Effective mass along ∇x from the ground state's density, in a tetragonal lattice with space group P4/mbm

In the infinite continuum, H = −∇² + (∇²√ρ)/√ρ has ground state √ρ, where

ρ = 1 − 0.1 C₁ + 0.5 C₂
C₁ = cos z
C₂ = sin 2x sin y cos z − sin x sin 2y cos z

The coordinates are the phases of the reciprocal basis vectors, in which ∇² = ∂x² + ∂y² + 1.5∂z². For small k along ∇x the lowest band is φ|k|². Bound φ = m/m*, which is also a mean-field condensate's superfluid fraction at this density.

Bounds are rounded outwards (lower ones down, upper ones up). Percentages come from the printed numbers.

For periodic u, the state √ρ exp(iκ(x + u)) has energy κ²J, where J = ⟨ρ|∇(x + u)|²⟩ is a mean over the cell. The best u is exact to order κ², so φ = min J. Subdividing the cell proves 0.13 ≤ ρ ≤ 1.87, so φ ≥ 0.13. By Cauchy–Schwarz, any conserved current also gives a lower bound. A uniform one gives φ ≥ 1/⟨1/ρ⟩ ≥ 0.90, and straight streamlines (Leggett) the mean of each line's harmonic mean, φ ≥ 0.92. At fixed x, ρ averages to 1, so no u(x) improves on φ ≤ 1.

Any u has a residual r = ∇·ρ∇(x + u), and correcting it would lower J by exactly ⟨r (−∇·ρ∇)⁻¹ r⟩. Replacing ρ there by its extremes puts the minimum between J − R/0.13 and J − R/1.87, where R = ⟨r (−∇²)⁻¹ r⟩. These 22 waves are needed, with −∇²f = tf:

wave | t | mean square
f₁ = cos 2x sin y cos z | 6.5 | 1/8
f₂ = cos x sin 2y cos z | 6.5 | 1/8
f₃ = sin x cos y | 2 | 1/4
f₄ = sin 2x | 4 | 1/2
f₅ = cos 2x sin y | 5 | 1/4
f₆ = cos x sin 2y | 5 | 1/4
f₇ = sin x cos y cos 2z | 8 | 1/8
f₈ = sin 3x cos y | 10 | 1/4
f₉ = sin 2x cos 2z | 10 | 1/4
f₁₀ = sin x cos 3y | 10 | 1/4
f₁₁ = cos 2x sin y cos 2z | 11 | 1/8
f₁₂ = cos x sin 2y cos 2z | 11 | 1/8
f₁₃ = sin 4x | 16 | 1/2
f₁₄ = sin 3x cos y cos 2z | 16 | 1/8
f₁₅ = sin x cos 3y cos 2z | 16 | 1/8
f₁₆ = sin 3x cos 3y | 18 | 1/4
f₁₇ = sin 4x cos 2y | 20 | 1/4
f₁₈ = sin 2x cos 4y | 20 | 1/4
f₁₉ = sin 4x cos 2z | 22 | 1/4
f₂₀ = sin 3x cos 3y cos 2z | 24 | 1/8
f₂₁ = sin 4x cos 2y cos 2z | 26 | 1/8
f₂₂ = sin 2x cos 4y cos 2z | 26 | 1/8

∇x·∇C₁ = 0 and ∇x·∇C₂ = 2 f₁ − f₂. So u = 0 has r = f₁ − 0.5 f₂ and R = 1²×(1/8)/6.5 + 0.5²×(1/8)/6.5 ≈ 0.02404, giving 0.815 ≤ φ ≤ 0.988, which gains nothing from below. Next vary u in f₁ and f₂.

−∇·(C₁∇f₁) = (5/2) f₅ + 4 f₁₁
−∇·(C₂∇f₁) = (1/8) f₃ + (1/2) f₇ − (5/8) f₈ − (5/8) f₁₀ + f₁₃ − f₁₄ − f₁₅ + (9/8) f₁₆ − (5/4) f₁₇ + (11/8) f₁₉ + (3/2) f₂₀ − (13/8) f₂₁
−∇·(C₁∇f₂) = (5/2) f₆ + 4 f₁₂
−∇·(C₂∇f₂) = (1/8) f₃ − (1/4) f₄ + (1/2) f₇ + (5/8) f₈ − (5/8) f₉ − (5/8) f₁₀ + f₁₄ − f₁₅ − (9/8) f₁₆ + (5/4) f₁₈ − (3/2) f₂₀ + (13/8) f₂₂

With coefficients c₁ and c₂, J = 1 − 0.25 c₁ + 0.125 c₂ + 0.8125 c₁² + 0.8125 c₂². Near its minimum, u = 0.15 f₁ − 0.08 f₂ has J ≈ 0.97598 and
r = 0.025 f₁ + 0.02 f₂ − 0.004375 f₃ − 0.01 f₄ + 0.0375 f₅ − 0.02 f₆ − 0.0175 f₇ + 0.071875 f₈ − 0.025 f₉ + 0.021875 f₁₀ + 0.06 f₁₁ − 0.032 f₁₂ − 0.075 f₁₃ + 0.115 f₁₄ + 0.035 f₁₅ − 0.129375 f₁₆ + 0.09375 f₁₇ + 0.05 f₁₈ − 0.103125 f₁₉ − 0.1725 f₂₀ + 0.121875 f₂₁ + 0.065 f₂₂.
Then R ≈ 0.00137 (its largest parts being 17% from f₁₆, 13% from f₁₃ and 11% from f₂₀), so 0.9654 ≤ φ ≤ 0.9753. The best u has the symmetry of ∇x·∇ρ, and all such waves up to a cutoff give:

symmetrized waves in u | J ≤ | φ ≥ | φ ≤ | width/(1 − φ) | time
10 with t ≤ 6.5 | 0.9759 | 0.9659 | 0.9752 | 36% | 0.8 ms
23 with t ≤ 11.5 | 0.9757 | 0.9671 | 0.9751 | 31% | 0.8 ms
51 with t ≤ 21.5 | 0.9749 | 0.9710 | 0.9747 | 14% | 5 ms
117 with t ≤ 38.5 | 0.97431 | 0.97384 | 0.97428 | 1.7% | 3 ms
263 with t ≤ 66.5 | 0.974226 | 0.974170 | 0.974222 | 0.20% | 14 ms
516 with t ≤ 106 | 0.9742150 | 0.9742068 | 0.9742145 | 0.030% | 27 ms

So 1.0264679 ≤ m*/m ≤ 1.0264762. Second order in ρ − 1 gives 1 − 0.02404, which is provably too high, by about 6.8% of 1 − φ. Along ∇z, φ lies in [0.9794, 0.9795], so that direction is lighter.

Changing the modulation gives:

ρ | second order | certified φ
1 − 0.05 C₁ + 0.25 C₂ | 0.9940 | [0.9938, 0.9939]
1 + 0.5 C₂ | 0.9760 | [0.9744, 0.9745]
1 − 0.1 C₁ | 1 | 1